15 strictly correlated electrons in a dome-shaped dot

In the continuous plane, 15 electrons have a density ρ ∝ (1 − r²/4) for r < 2. Pairs at distance d repel with w = 1/d − 1/√(d² + 4). V is the least mean repulsion of any plan, a joint distribution of the 15 positions with density ρ.

Bounds on V are rounded outwards (lower ones down, upper ones up), and percentages come from the printed numbers unless stated otherwise.

A first bound uses only ∫r²ρ = 15·(4/3) = 20. As Σ_{i<j} d² = 15Σ|r_i|² − |Σr_i|², the mean d² of the 105 pairs is at most (1/7)·20 ≈ 2.857, and since w is falling and convex in d², V is at least 105 times w at that d²: V ≥ 22.0.

Upper bounds. The mean number N(r) within r is 1, 2, … at r = 0.368, 0.526, 0.650, 0.758, 0.857, 0.950, 1.04, 1.13, 1.21, 1.30, 1.39, 1.49, 1.59, 1.72. Cut ρ into 1500 thin annuli of equal weight, deal them into 100 equally likely configurations, optimize each one's angles and rotate it at random. Placing electrons at N(r) = t, 1 + t, 2 + t, … for 0 < t < 1 gives V ≤ 39.483, the zigzag t, 2 − t, 2 + t, 4 − t, 4 + t, … gives 39.392, and annealing the deal gives 39.298 (10 s).

Lower bounds. Suppose w ≥ g = u(r) + u(r′) + Σ_{l≤L} K_l(r, r′) cos lθ at all radii and mutual angles θ, where each kernel K_l is positive semidefinite. Summed over all pairs and self-pairs, its term is a sum of squared multipole moments, which average at least those of ρ (zero for l > 0). So V ≥ 14∫ρu + ½∬ρρK₀ − ½Σ∫ρK_l(r, r). A semidefinite program finds g in 20 radial splines, and interval arithmetic checks it everywhere, lowering it slightly where needed. Gaps to the best plan are relative to its repulsion:
L | unknowns | V ≥ | gap | time | g at r = r′ = 1.1
0 | 210 | 18.123 | 54% | 5 s | 0.118
1 | 420 | 29.340 | 25% | 6 s | 0.247 + 0.210 cos θ
2 | 630 | 34.805 | 11% | 6 s | 0.348 + 0.364 cos θ + 0.134 cos 2θ
3 | 840 | 37.370 | 4.9% | 7 s | 0.419 + 0.471 cos θ + 0.219 cos 2θ + 0.078 cos 3θ
4 | 1050 | 38.529 | 2.0% | 9 s | 0.473 + 0.558 cos θ + 0.291 cos 2θ + 0.134 cos 3θ + 0.047 cos 4θ
6 | 1470 | 39.193 | 0.27% | 13 s | 0.531 + 0.653 cos θ + 0.370 cos 2θ + 0.198 cos 3θ + 0.098 cos 4θ + 0.042 cos 5θ + 0.012 cos 6θ
8 | 1890 | 39.233 | 0.17% | 19 s | 0.542 + 0.672 cos θ + 0.386 cos 2θ + 0.212 cos 3θ + 0.109 cos 4θ + 0.051 cos 5θ + 0.019 cos 6θ + 0.005 cos 7θ
12 | 2730 | 39.235 | 0.16% | 33 s | 0.543 + 0.672 cos θ + 0.385 cos 2θ + 0.213 cos 3θ + 0.109 cos 4θ + 0.051 cos 5θ + 0.019 cos 6θ + 0.006 cos 7θ + 0.001 cos 11θ
Terms of g under 0.0005 in size are left out.

So 39.235 ≤ V ≤ 39.298. What follows is uncertified. In the best plan, multipole fluctuations account for 5% of the unrounded gap (l = 1), 7% (l = 2), 10% (l = 3), 3% (l = 4), 2% (l = 5) and 2% (l = 9). The rest is any other l, w − g on the plan's pairs, and discretization.

The bound's derivative approximates the Kantorovich potential v = δV/δρ; a trap −v would balance the repulsion. The last three columns are averages over the best plan, for an electron at r and for the count within r:
r | N(r) | ρ | v − v(1.9) | outward force | distance to nearest neighbour | count's variance
0.16 | 0.19 | 2.4 | 6.36 | 0.96 | 0.68 | 0.2
0.28 | 0.58 | 2.3 | 6.22 | 1.6 | 0.64 | 0.2
0.54 | 2.11 | 2.2 | 5.65 | 2.9 | 0.71 | 0.7
0.72 | 3.64 | 2.1 | 5.07 | 3.7 | 0.69 | 0.5
0.88 | 5.25 | 1.9 | 4.44 | 4.3 | 0.71 | 0.2
1 | 6.56 | 1.8 | 3.90 | 4.8 | 0.72 | 0.3
1.1 | 7.70 | 1.7 | 3.41 | 5.0 | 0.72 | 0.4
1.3 | 10.00 | 1.4 | 2.41 | 4.9 | 0.76 | 0.7
1.4 | 11.10 | 1.2 | 1.93 | 4.7 | 0.82 | 0.8
1.6 | 13.06 | 0.86 | 1.05 | 4.0 | 0.86 | 0.8
1.8 | 14.46 | 0.45 | 0.321 | 3.3 | 0.97 | 0.3
1.9 | 14.86 | 0.23 | 0 | 2.9 | 1.0 | 0.1

How closely the rounded series for g follow w at r = r′ = 1.1 (rounded and not yet lowered, they can slightly exceed it):
θ | w | L = 1 | L = 2 | L = 4 | L = 12
15° | 2.987 | 0.450 | 0.816 | 1.382 | 1.741
30° | 1.275 | 0.429 | 0.730 | 1.078 | 1.195
45° | 0.727 | 0.395 | 0.605 | 0.726 | 0.726
60° | 0.471 | 0.352 | 0.463 | 0.449 | 0.467
75° | 0.331 | 0.301 | 0.326 | 0.294 | 0.331
90° | 0.248 | 0.247 | 0.214 | 0.229 | 0.248
105° | 0.196 | 0.193 | 0.138 | 0.195 | 0.198
120° | 0.163 | 0.142 | 0.099 | 0.159 | 0.163
150° | 0.128 | 0.065 | 0.100 | 0.112 | 0.129
180° | 0.118 | 0.037 | 0.118 | 0.119 | 0.113

Each program's dual is a relaxed pair distribution. In any plan 15 + 2⟨Σ_{i<j} cos lθ⟩ is a mean square, but these distributions need to keep it nonnegative only for l ≤ L:
l | L = 1 | L = 2 | L = 4 | L = 12 | plan
1 | 0.5 | 0.1 | 0.4 | 0.4 | 0.4
2 | −189 | 1.5 | 0.4 | 1.0 | 0.7
3 | 56 | −179 | 0.9 | 0.7 | 0.8
4 | 205 | 66 | 7 | 2.3 | 1.7
5 | −49 | 34 | −128 | 13 | 11
6 | −155 | 179 | 82 | 6 | 10